Order of two Bloch levels at K in a hexagonal lattice with space group P6₃mc

A particle in the infinite continuum has H = −∇² + V, with

V = 0.3 C₁ + 0.2 C₂ − 0.2 C₃
C₁ = cos 2z
C₂ = sin 2z
C₃ = [sin x − sin y − sin(x − y)] sin z

The coordinates are the phases bᵢ·r of the cell's reciprocal basis, so ∇² = ∂x² + ∂x∂y + ∂y² + 0.25∂z², with energies in units of ħ²b₁²/2m. Reciprocal vectors G = (h, j, l) have integer entries, and |G|² = h² + hj + j² + 0.25l².

At Bloch vectors ±k, with k = (1/3, 1/3, 0), sector A is even under (x, y, z) → (−x, −x + y, z + π), and odd under (−x + y, y, z). Sector B is odd under (y, x, z + π) and (−x, −y, z + π). Bound their lowest levels, E_A and E_B, and Δ = E_B − E_A.

Bounds are rounded outwards (lower ones down, upper ones up), and each term in a sum's upper bound is rounded up. Percentages and bounds on Δ come from the printed numbers.

Term by term V ≥ −(0.3×1 + 0.2×1 + 0.2×3) = −1.1, and subdividing the cell proves V ≥ v = −0.864.

Sector A has symmetrized waves of kinetic energy 1/3, 4/3, 4/3, …, of which four are needed.

function | kinetic energy t | mean square
f₁ = sin(2x/3 − y/3) − sin(x/3 − 2y/3) − sin(x/3 + y/3) | 1/3 | 3/2
f₂ = [sin(2x/3 − y/3) − sin(x/3 − 2y/3) − sin(x/3 + y/3)] sin 2z | 4/3 | 3/4
f₃ = [sin(2x/3 − y/3) − sin(x/3 − 2y/3) − sin(x/3 + y/3)] cos 2z | 4/3 | 3/4
f₄ = [cos(5x/3 − 4y/3) − cos(5x/3 − y/3) − cos(4x/3 − 5y/3) + cos(4x/3 + y/3) + cos(x/3 − 5y/3) − cos(x/3 + 4y/3)] sin z | 31/12 | 3/2

C₁f₁ = f₃
C₂f₁ = f₂
C₃f₁ = (1/2) f₄
Vf₁ = 0.2 f₂ + 0.3 f₃ − 0.1 f₄

So f₁ has energy θ = 1/3, and squared couplings (after normalization) w₂ = 0.2²/2 = 0.02, w₃ = 0.3²/2 = 0.045 and w₄ = 0.1² = 0.01. W = V − v is nonnegative with mean 0.864 in f₁, so Cauchy–Schwarz gives W ≥ |Wf₁⟩⟨Wf₁|/⟨f₁, Wf₁⟩ (Aronszajn). This rank-one term lifts the lowest level of −∇² + v from −199/375 to at least E, for any E between that and the next level, 176/375, at which Σ w/(t + v − E) ≤ 0.864²/(E + 199/375) − 0.864. At E = 0.15 the left side is 0.065/(479/1500) + 0.01/(1177/750) ≤ 0.204 + 0.007 = 0.211 and the right is at least 0.232, so E_A ≥ 0.15. V averages 0 in f₃, so f₁ + u f₃ has energy (1/3 + 0.3 u + (2/3) u²)/(1 + 0.5 u²), and u = −0.29 gives E_A ≤ 0.30.

Sector B starts at t = 1/3, 7/12, 7/12, …, of which nine are needed.

function | t | mean square
g₁ = sin(2x/3 − y/3) + sin(x/3 − 2y/3) | 1/3 | 1
g₂ = cos(2x/3 − y/3) sin z + cos(x/3 − 2y/3) sin z | 7/12 | 1/2
g₃ = cos(x/3 + y/3) sin z | 7/12 | 1/4
g₄ = sin(2x/3 − y/3) sin 2z + sin(x/3 − 2y/3) sin 2z | 4/3 | 1/2
g₅ = sin(2x/3 − y/3) cos 2z + sin(x/3 − 2y/3) cos 2z | 4/3 | 1/2
g₆ = cos(4x/3 − 2y/3) sin z + cos(2x/3 − 4y/3) sin z | 19/12 | 1/2
g₇ = cos(2x/3 + 2y/3) sin z | 19/12 | 1/4
g₈ = cos(5x/3 − y/3) sin z + cos(x/3 − 5y/3) sin z | 31/12 | 1/2
g₉ = cos(5x/3 − 4y/3) sin z + cos(4x/3 − 5y/3) sin z | 31/12 | 1/2

C₁g₁ = g₅
C₂g₁ = g₄
C₃g₁ = −(1/2) g₂ + g₃ − (1/2) g₆ + g₇ − (1/2) g₈ + (1/2) g₉
Vg₁ = 0.1 g₂ − 0.2 g₃ + 0.2 g₄ + 0.3 g₅ + 0.1 g₆ − 0.2 g₇ + 0.1 g₈ − 0.1 g₉

Here θ = 1/3, and w₂ = 0.1²/2 = 0.005, w₃ = 0.2²/4 = 0.01, w₄ = 0.2²/2 = 0.02, w₅ = 0.3²/2 = 0.045, w₆ = 0.1²/2 = 0.005, w₇ = 0.2²/4 = 0.01, w₈ = 0.1²/2 = 0.005 and w₉ = 0.1²/2 = 0.005. Now W has mean 0.864, and E = −0.29 lies between −199/375 and −421/1500. The sum is 0.015/(7/750) + 0.065/(1139/1500) + 0.015/(757/750) + 0.01/(1507/750) ≤ 1.608 + 0.086 + 0.015 + 0.005 = 1.714, against 0.864²/(361/1500) − 0.864 ≥ 2.237, so E_B ≥ −0.29. V averages 0 in g₅, so g₁ + u g₅ has energy (1/3 + 0.3 u + (2/3) u²)/(1 + 0.5 u²), and u = −0.29 gives E_B ≤ 0.30.

So far −0.59 ≤ Δ ≤ 0.15, which leaves the order open. Now let P project on a sector's n functions of least kinetic energy, listed above or not. Ritz's upper bound ignores the rest. Schur's lower bound keeps the couplings to them, but lowers V to −0.864 among them. Aronszajn's lowers W = V + 0.864 ≥ 0 to WP(PWP)⁻¹PW, and also bounds the second level, which Temple's inequality needs.

sector | n | Ritz (upper) | Schur | Aronszajn | Temple | (upper − best lower)/splitting | time
A | 1 | 0.34 | 0.13 | 0.16 | −0.22 | 166% | 6 ms
A | 4 | 0.2721 | 0.2628 | 0.2631 | 0.2556 | 8.3% | 5 ms
A | 9 | 0.26627 | 0.26547 | 0.26549 | 0.26367 | 0.72% | 7 ms
A | 23 | 0.2656425 | 0.2656335 | 0.2656337 | 0.2655921 | 0.0081% | 6 ms
A | 57 | 0.26563462 | 0.26563460 | 0.26563460 | 0.26563453 | 1.8×10⁻⁵% | 14 ms
B | 1 | 0.34 | −0.31 | −0.29 | no bound | 581% | 6 ms
B | 5 | 0.25 | 0.04 | 0.08 | −0.73 | 157% | 4 ms
B | 12 | 0.173 | 0.150 | 0.152 | −0.001 | 19% | 6 ms
B | 27 | 0.1593 | 0.1565 | 0.1567 | 0.1266 | 2.4% | 9 ms
B | 63 | 0.157208 | 0.157162 | 0.157164 | 0.156104 | 0.041% | 15 ms
B | 140 | 0.15716811 | 0.15716799 | 0.15716799 | 0.15716340 | 0.00011% | 49 ms

Hence −0.10846663 ≤ Δ ≤ −0.10846649, and B is lower. Among all the levels at this k (uncertified), E_A is band 3 and E_B is shared by bands 1 and 2.

First-order perturbation theory gives Δ = 0, missing the splitting. Second order gives 1/3 − 0.065/1 − 0.01/2.25 ≈ 0.2639 for A, which is provably too low, by about 1.6% of |Δ|. For B it gives 1/3 − 0.015/0.25 − 0.065/1 − 0.015/1.25 − 0.01/2.25 ≈ 0.1919, which is provably too high, by about 32% of |Δ|.

Against E_B ≈ 0.15717, at n = 12 the Ritz value, 0.17261, is 0.01544 too high and the Schur bound, 0.15032, is 0.00685 too low. The omitted part of the state has mean kinetic energy 2.6 and mean potential −0.22 (uncertified), where the bound assumes −0.864. Giving every omitted function the least of their kinetic energies, 7/3, makes the Schur bound 0.14539, which multiplies its error by 1.7. Using the floor −1.1 instead makes the Schur bound 0.14613, which multiplies its error by 1.6.